Bounds on He₄⁶⁺ (line, R = 1.25 bohr) carried over from other molecules

Two electrons move in the continuum around fixed nuclei: He(1), He(2), He(3) and He(4) lie on a line in that order, with spacing R, where R = 1.25. In atomic units Ĥ = h₁ + h₂ + 1/r₁₂, with h = −∇²/2 − 2/r_He(1) − 2/r_He(2) − 2/r_He(3) − 2/r_He(4). Energies omit the nuclear repulsion, 3·4/1.25 + 2·4/2.5 + 4/3.75 ≈ 13.867. The point group is D∞h, of whose rotations about the z axis only multiples of 45° are used to sort the states. How well do certified results for other charges and sizes bound the energy E of its lowest singlet and triplet, with no new integral?

Bounds are rounded outwards (lower ones down, upper ones up), with L/κ and its weighted sum rounded down and the cost of missing charge up. Percentages come from the printed numbers.

Let another molecule have the certified lower bound L, and fit on some of these centres when enlarged κ times. Scaling gives κT − ΣZ/r + 1/r₁₂ ≥ L/κ with its charges Z, where T is the kinetic energy. Averaging over equivalent placings shares those charges out. From a library of solved molecules of comparable charge and size, a linear program picks some, with weights w that use no more repulsion than Ĥ has (Σw ≤ 1), and leave a share t = 1 − Σwκ ≥ 0 of T. If charges totalling z are missing once w is rounded down, they and tT are bounded like a hydrogenic atom, which costs z²/t for singlets and 5z²/(8t) for triplets. Then E is at least Σ wL/κ less that cost. Each row names a molecule, its charges and the centres that it is put on, and κ is the first two centres' distance here over that in the molecule (rounded up if irrational).

singlets of diatomics | L | κ | Z at He(1) | Z at He(2) | L/κ | w
Be₂⁶⁺ (4, 4) on He(1), He(3) | −18.805 | 2.5/2.5 = 1 | 2 | 2 | −18.805 | 1
weighted sum |  | 1 | 2 | 2 | −18.8050 | 1

No charge is missing, so E ≥ −18.8050.

singlets of up to three centres | L | κ | Z at He(1) | Z at He(2) | L/κ | w
Li₂He⁶⁺ (3, 2, 3) on He(1), He(2), He(4) | −13.951 | 1.25/1 = 1.25 | 3 | 1 | −11.161 | 0.392
He₃⁴⁺ (2, 2, 2) on He(1), He(2), He(3) | −7.305 | 1.25/2 = 0.625 | 1 | 2 | −11.688 | 0.253
Li₃⁷⁺ (3, 3, 3) on He(1), He(2), He(3) | −15.872 | 1.25/1.5 = 5/6 | 1.5 | 3 | −19.047 | 0.276
Be₂Li⁹⁺ (4, 3, 4) on He(1), He(2), He(3) | −29.642 | 1.25/0.8 = 1.5625 | 2 | 3.5 | −18.971 | 0.076
weighted sum |  | 0.996875 | 1.995 | 1.992 | −14.0310 | 0.997

With z = 2·0.005 + 2·0.008 and t = 0.003125, E ≥ −14.0310 − 0.2164 = −14.2474.

singlets of up to four centres | L | κ | Z at He(1) | Z at He(2) | L/κ | w
Li₃He⁹⁺ (3, 3, 2, 3) on He(1), He(2), He(3), He(4) | −20.926 | 1.25/1 = 1.25 | 3 | 2.5 | −16.741 | 4/35
Li₃He⁹⁺ (3, 3, 3, 2) on He(1), He(2), He(3), He(4) | −22.412 | 1.25/1 = 1.25 | 2.5 | 3 | −17.930 | 4/35
Li₄¹⁰⁺ (3, 3, 3, 3) on He(1), He(2), He(3), He(4) | −27.660 | 1.25/0.8 = 1.5625 | 3 | 3 | −17.703 | 16/35
weighted sum |  | 1 | 2 | 2 | −12.0552 | 24/35

No charge is missing, so E ≥ −12.0552. From above, the library's best singlet trial function for this shape, that of Li₄¹⁰⁺ (3, 3, 3, 3) on He(1), He(2), He(3), He(4), with κ = 1.5625, has T ≤ 9.231, 1/r₁₂ ≤ 1.399 and Σ1/r ≥ 2.055 at He(1)/He(4) and 4.325 at He(2)/He(3), so E ≤ 9.231/1.5625² + (1.399 − 4·2.055 − 4·4.325)/1.5625 ≤ −11.656.

triplets of diatomics | L | κ | Z at He(1) | Z at He(2) | L/κ | w
Be₂⁶⁺ (4, 4) on He(1), He(3) | −18.805 | 2.5/2.5 = 1 | 2 | 2 | −18.805 | 1
weighted sum |  | 1 | 2 | 2 | −18.8050 | 1

No charge is missing, so E ≥ −18.8050.

triplets of up to three centres | L | κ | Z at He(1) | Z at He(2) | L/κ | w
Li₂He⁶⁺ (3, 2, 3) on He(1), He(2), He(4) | −13.885 | 1.25/1 = 1.25 | 3 | 1 | −11.108 | 0.4
He₃⁴⁺ (2, 2, 2) on He(1), He(2), He(3) | −7.153 | 1.25/2 = 0.625 | 1 | 2 | −11.445 | 0.28
Li₃⁷⁺ (3, 3, 3) on He(1), He(2), He(3) | −15.531 | 1.25/1.5 = 5/6 | 1.5 | 3 | −18.638 | 0.24
Be₃¹⁰⁺ (4, 4, 4) on He(1), He(2), He(3) | −32.951 | 1.25/0.8 = 1.5625 | 2 | 4 | −21.089 | 0.08
weighted sum |  | 1 | 2 | 2 | −13.8081 | 1

No charge is missing, so E ≥ −13.8081.

triplets of up to four centres | L | κ | Z at He(1) | Z at He(2) | L/κ | w
Li₃He⁹⁺ (3, 3, 2, 3) on He(1), He(2), He(3), He(4) | −20.178 | 1.25/1 = 1.25 | 3 | 2.5 | −16.143 | 4/35
Li₃He⁹⁺ (3, 3, 3, 2) on He(1), He(2), He(3), He(4) | −21.552 | 1.25/1 = 1.25 | 2.5 | 3 | −17.242 | 4/35
Li₄¹⁰⁺ (3, 3, 3, 3) on He(1), He(2), He(3), He(4) | −26.486 | 1.25/0.8 = 1.5625 | 3 | 3 | −16.952 | 16/35
weighted sum |  | 1 | 2 | 2 | −11.5650 | 24/35

No charge is missing, so E ≥ −11.5650. From above, the library's best triplet trial function for this shape, that of Li₄¹⁰⁺ (3, 3, 3, 3) on He(1), He(2), He(3), He(4), with κ = 1.5625, has T ≤ 10.584, 1/r₁₂ ≤ 0.872 and Σ1/r ≥ 2.406 at He(1)/He(4) and 3.917 at He(2)/He(3), so E ≤ 10.584/1.5625² + (0.872 − 4·2.406 − 4·3.917)/1.5625 ≤ −11.293.

Solving this system directly shows the losses. In brackets is each bound's distance from the direct upper bound, relative to the ionization energy (the ion's ground energy, from a separate trial function, less this level's upper bound: −6.314 + 11.676 = 5.362 for ¹Σg⁺, −6.314 + 11.300 = 4.986 for ³Σu⁺):

spin | direct enclosure | direct, without electron repulsion | carried lower bounds | carried upper bound
singlet | [−11.6762825, −11.6762419] | −12.630 (18%) | −18.8050 (133%), −14.2474 (48%), −12.0552 (7.1%) | −11.656 (0.38%)
triplet | [−11.3004992, −11.3004660] | −11.877 (12%) | −18.8050 (151%), −13.8081 (50%), −11.5650 (5.3%) | −11.293 (0.15%)

The carried bounds alone put the triplet at least 0.0910 above the singlet.